Saturation field of competing exchange on a 1/4-depleted simple cubic lattice, J = (1, 0.8, 0.5, −1)

Spins 1/2 sit on an infinite simple cubic lattice with 1/4 of its sites removed. Its 3D cell has six sites (A1, A2, B1 to B4), and B1(0,0,−1) is B1 shifted by (0,0,−1) cells. Each cell's 13 bonds form four symmetry classes:
class 1, J₁ = 1: A1–B1, A1–B1(0,0,−1), A1–B2, A1–B2(0,1,0), A2–B3, A2–B3(0,1,0), A2–B4, A2–B4(0,0,−1) (making sheets)
class 2, J₂ = 0.8: B1–B4, B2–B3 (making dimers)
class 3, J₃ = 0.5: B1–B3(−1,1,0), B2–B4(−1,0,−1) (making dimers)
class 4, J₄ = −1: A1–A2 (making dimers)
H = Σ J Sᵢ·Sⱼ − h Σ Sᶻᵢ counts each bond once, with ħ = 1. Bound h*, the least h at which the fully polarized state is a ground state.

Bounds are rounded outwards (lower ones down, upper ones up). Gaps and percentages come from the printed bounds.

Let p₁, p₂, p₃, p₄ average the singlet projector Π = 1/4 − S·S by class, and n average ν = 1/2 − Sᶻ. A cell's energy exceeds the polarized state's by −8p₁ − 1.6 p₂ − p₃ + p₄ + 6hn. Since 0 ≤ Πᵢⱼ ≤ νᵢ + νⱼ, and the antiferromagnetic couplings sum to 4 at A1 and 3.3 at B1, h* ≤ 4.

Give a magnon, or one flipped spin, the amplitudes u = 1, −1, −1, −1, 1, 1 on A1, A2, B1, B2, B3, B4 in every cell. A bond's Π is then (Δu)²/2, and by class Σ(Δu)² is 8 × 2² = 32, 2 × 2² = 8, 2 × 2² = 8 and 4. So h* ≥ (32 + 0.8 × 8 + 0.5 × 8 − 4)/(2 × 6) = 16/5 = 3.2.

Each of these optimized states lies below the polarized one for h under its entry, by interval arithmetic.
state | h* ≥
one magnon, with Bloch phases (0°, 0°, 0°) per cell | 3.206
six unentangled spins, repeated by (1,0,0) (0,1,0) (0,0,1), with n = 0.07 | 2.996
one 16-site and one 8-site cluster, repeated by (1,0,2) (1,0,0) (1,−2,0), with n = 0.10 | 3.001
one 12-site cluster joined by three 4-site gates, repeated by (1,0,0) (1,−1,1) (0,1,1), with n = 0.01 | 3.190
A search for compact bound states of two, three or four magnons found none that beats one magnon.

Spread the coefficients of −8p₁ − 1.6 p₂ − p₃ + p₄ + 6hn over a cluster to make an operator W, perhaps with added terms whose weights cancel over equivalent places. If W ≥ 0, then summing its symmetry copies shows that no state lies below the polarized one, so h* ≤ h. Here are four of 35 clusters tried with tuned weights, each the best trade-off of bound and simplicity in its size range:
I, B1 with its four neighbours and two further sites: B1, B3(−1,1,0), B4, A1, A1(0,0,1), A2, A2(0,0,1)
II, a class-2 bond with its six neighbours: B1, B4, B2(1,0,1), B3(−1,1,0), A1, A2, A1(0,0,1), A2(0,0,1)
III, a class-3 bond with its six neighbours and four further sites: B1, B3(−1,1,0), B4, B2(−1,1,0), A1, A1(0,0,1), A2(−1,0,0), A2(−1,1,0), A2, A1(−1,0,0), A2(0,0,1), A1(−1,1,0)
IV, A1 with its five neighbours and eight further sites: A1, A2, B1, B2, B1(0,0,−1), B2(0,1,0), B3, B4, B3(0,1,0), B4(0,0,−1), B3(−1,1,0), B4(−1,0,−1), B3(−1,1,−1), B4(−1,1,−1)
The table has the best h at which a search by Newton's method certified each, to 0.001, with the number of free weights in brackets.
cluster | sites | equal weights | tuned weights | added pair terms | added three-site terms | gap relative to 3.206 | seconds
I | 7 | 3.974 | 3.214 (4) | 3.214 (10) | 3.214 (32) | 0.25% | 1
II | 8 | 4.892 | 3.214 (1) | none free | none free | 0.25% | 2
III | 12 | 3.490 | 3.210 (3) | 3.209 (9) | not run | 0.094% | 4
IV | 14 | 3.974 | 3.209 (4) | 3.209 (14) | not run | 0.094% | 13

At h = 3.21, number the sites of III from 1 to 12 and share out these weights evenly:
Π, class 1, total −8: −4.03 over 1–5, 1–6, 2–7, 2–8; −3.97 over 3–9, 3–11, 4–10, 4–12
Π, class 2, total −1.6: −1.6 over 1–3, 2–4
Π, class 3, total −1: −1 over 1–2
Π, class 4, total 1: 1 over 5–9, 6–11, 7–10, 8–12
ν, A sites, total 6.42: 3.23 over 5, 6, 7, 8; 3.19 over 9, 10, 11, 12
ν, B sites, total 12.84: 7.44 over 1, 2; 5.4 over 3, 4
With 1 to 6 flipped spins, W's lowest levels are 0.00068, 0.00071, 0.0066, 0.12, 0.47, 0.84, and no other sector of flipped spins goes below the least of them. Interval Cholesky factorization proves W ≥ 0.00067 outside the polarized state, where it vanishes, so h* ≤ 3.21.

The best upper bound is the table's entry for III with added pair terms, whose certificate isn't printed. So 3.206 ≤ h* ≤ 3.209. Cluster III closes 99.6% of the distance from 4 to 3.206.